Local energies of the spin-(1, ½) Ising two-leg ladder with a field along x

Each cell n ∈ ℤ has spins aₙ and bₙ of lengths 1 and ½ (ħ = 1), and

H = Σₙ [aᶻₙaᶻₙ₊₁ + bᶻₙbᶻₙ₊₁ + 0.5 aᶻₙbᶻₙ − aˣₙ − bˣₙ].

Bound the ground-state energy per cell, e, by Barta's inequality with Jastrow functions.

Bounds are rounded outwards (lower ones down, upper ones and ⟨H⟩ up), but a fraction's decimal after ≈ is rounded to the nearest. Gaps come from the printed bounds.

No off-diagonal element in the z basis is positive. The ground state is then nonnegative, so for any ψ > 0, e is an average of the local energy Hψ/ψ per cell over configurations, and at least its minimum. For spins of length s and z component m, put ψ = φ Π √binomial(2s, s + m). A step from m to m ± 1 then contributes s ∓ m in place of a square root. A pattern lists the sites in the order a₁, b₁, a₂, … and repeats. In patterns, +, 0 and − are m = 1, 0 and −1.

For φ = 1 the local energy is 0 on +↑, −0.5 on +↓, −1.25 on 0↑, −0.75 on +↑+↓, −2.25 on +↑−↑, −2.5 on +↑−↓ and −3 on +↓−↑, and a search of all patterns finds nothing lower than −3.

For φ = Πₙ u^((aᶻₙ)²), lowering aᶻₙ multiplies φ by u^(−2aᶻₙ + 1); lowering bᶻₙ, by 1 (with the values before the move).

pattern | local energy | at u = 7/4
+↑ | 1 − u⁻¹ | 0.4286
+↓ | 0.5 − u⁻¹ | −0.0714
0↑ | −0.25 − u | −2.0000
+↑+↓ | 0.25 − u⁻¹ | −0.3214
+↑−↓ | −1.5 − u⁻¹ | −2.0714
+↓−↑ | −2 − u⁻¹ | −2.5714
0↑0↓ | −0.75 − u | −2.5000

Each piece of the local energy depends on at most three consecutive spins, so a configuration is a path through overlapping words, and the lowest is a cycle. The table shows a few, including the lowest from a search of them all, the pattern +↓−↑, so e ≥ −18/7 ≈ −2.5714.

For φ = Πₙ u^((aᶻₙ)²) v^(2 aᶻₙbᶻₙ) w^(2 bᶻₙaᶻₙ₊₁), lowering aᶻₙ multiplies φ by u^(−2aᶻₙ + 1) v^(−2bᶻₙ) w^(−2bᶻₙ₋₁); lowering bᶻₙ, by v^(−2aᶻₙ) w^(−2aᶻₙ₊₁).

pattern | local energy | at u = 13/8, v = 13/14, w = 13/12
+↑ | 1.5 − u⁻¹v⁻¹w⁻¹ − 0.5v⁻²w⁻² | 0.3942
+↓ | 1 − u⁻¹vw − 0.5v²w² | −0.1250
0↑ | −0.25 − 0.5(uv⁻¹w⁻¹ + uvw) | −1.8750
+↑+↓ | 0.75 − 0.5(u⁻¹v⁻¹w + u⁻¹vw⁻¹) − 0.25(v⁻²w⁻² + v²w²) | −0.3727
+↑−↓ | −1 − u⁻¹v⁻¹w − 0.5v⁻²w² | −2.3985
+↓−↑ | −1.5 − u⁻¹vw⁻¹ − 0.5v²w⁻² | −2.3948
0↑0↓ | −0.75 − 0.5(uv⁻¹w + uvw⁻¹) | −2.3943

With words of three spins, the search finds no cycle below the pattern +↑−↓, so e ≥ −2245/936 ≈ −2.3985.

For φ = Πₙ u^((aᶻₙ)²) v^(2 aᶻₙbᶻₙ) w^(aᶻₙaᶻₙ₊₁) t^(2 bᶻₙbᶻₙ₊₁), lowering aᶻₙ multiplies φ by u^(−2aᶻₙ + 1) v^(−2bᶻₙ) w^(−aᶻₙ₋₁ − aᶻₙ₊₁); lowering bᶻₙ, by v^(−2aᶻₙ) t^(−2bᶻₙ₋₁ − 2bᶻₙ₊₁).

pattern | local energy | at u = 4/3, v = 4/5, w = 3/4, t = 4/5
+↑ | 1.5 − u⁻¹v⁻¹w⁻² − 0.5v⁻²t⁻² | −1.3874
+↓ | 1 − u⁻¹vw⁻² − 0.5v²t⁻² | −0.5667
0↑ | 0.25 − 0.5(t⁻² + uv⁻¹ + uv) | −1.8979
+↑+↓ | 0.75 − 0.5(u⁻¹v⁻¹w⁻² + u⁻¹vw⁻²) − 0.25(v⁻²t² + v²t²) | −0.9691
+↑−↑ | −0.75 − 0.5(u⁻¹v⁻¹w² + u⁻¹vw²) − 0.25(v⁻²t⁻² + v²t⁻²) | −2.0428
+↑−↓ | −1 − u⁻¹v⁻¹w² − 0.5v⁻²t² | −2.0273
+↓0↑ | −0.375 − 0.5u⁻¹v − 0.25(t² + v²t² + uv⁻¹w⁻² + uvw²) | −1.8281
+↓−↑ | −1.5 − u⁻¹vw² − 0.5v²t² | −2.0423
0↑0↓ | −0.25 − 0.5(t² + uv⁻¹ + uv) | −1.9367

With words of five spins, the search finds no cycle below the pattern +↑−↑, so e ≥ −2.0428.

A matrix-product state of bond dimension 32 gives e ≤ −1.895. Each row below optimizes one factor for every product of z components of its type and of even degree. Distances count places in the order above. The factors printed above were simplified, so a row of the same type can do better. A gap is the distance to −1.895 as a fraction of |e| ≈ 1.895.

products | factors | e ≥ | gap | some lowest patterns | ⟨H⟩ in ψ | time
one site | 1 | −2.555 | 35% | +↓−↑, 0↑0↓ | −1.34799 | 0.01 s
pairs, distance ≤ 1 | 3 | −2.396 | 26% | +↑−↓, +↓−↑, 0↑0↓ | −1.418 | 0.01 s
pairs, distance ≤ 2 | 5 | −1.968 | 3.9% | +↑−↓, +↓0↑, +↓−↑ | −1.751 | 0.02 s
pairs, distance ≤ 3 | 7 | −1.967 | 3.8% | +↑−↑, +↑−↓, +↓0↑ | −1.761 | 0.04 s
pairs, distance ≤ 4 | 9 | −1.950 | 2.9% | +↑−↓, +↓−↑, +↓0↑0↓−↑ | −1.785 | 0.1 s
pairs, distance ≤ 5 | 11 | −1.950 | 2.9% | +↑−↓, +↓−↑, +↑−↓+↓−↑ | not computed | 0.5 s
degree ≤ 4, distance ≤ 2 | 9 | −1.942 | 2.5% | −↑, +↑−↑, +↑−↓ | −1.786 | 0.05 s
degree ≤ 4, distance ≤ 3 | 19 | −1.938 | 2.3% | +↓, 0↑, −↑ | −1.801 | 0.1 s

So local energies and that state give −1.938 ≤ e ≤ −1.895. The lower bound comes from the optimized factors of the row “degree ≤ 4, distance ≤ 3”, by a separate certificate that is not printed. For comparison, locally translation-invariant density matrices on five spins give e ≥ −1.912 (0.1 s), a gap of 0.017, which is 2.5 times narrower than the 0.043 of local energies. Altogether, with those density matrices, −1.912 ≤ e ≤ −1.895.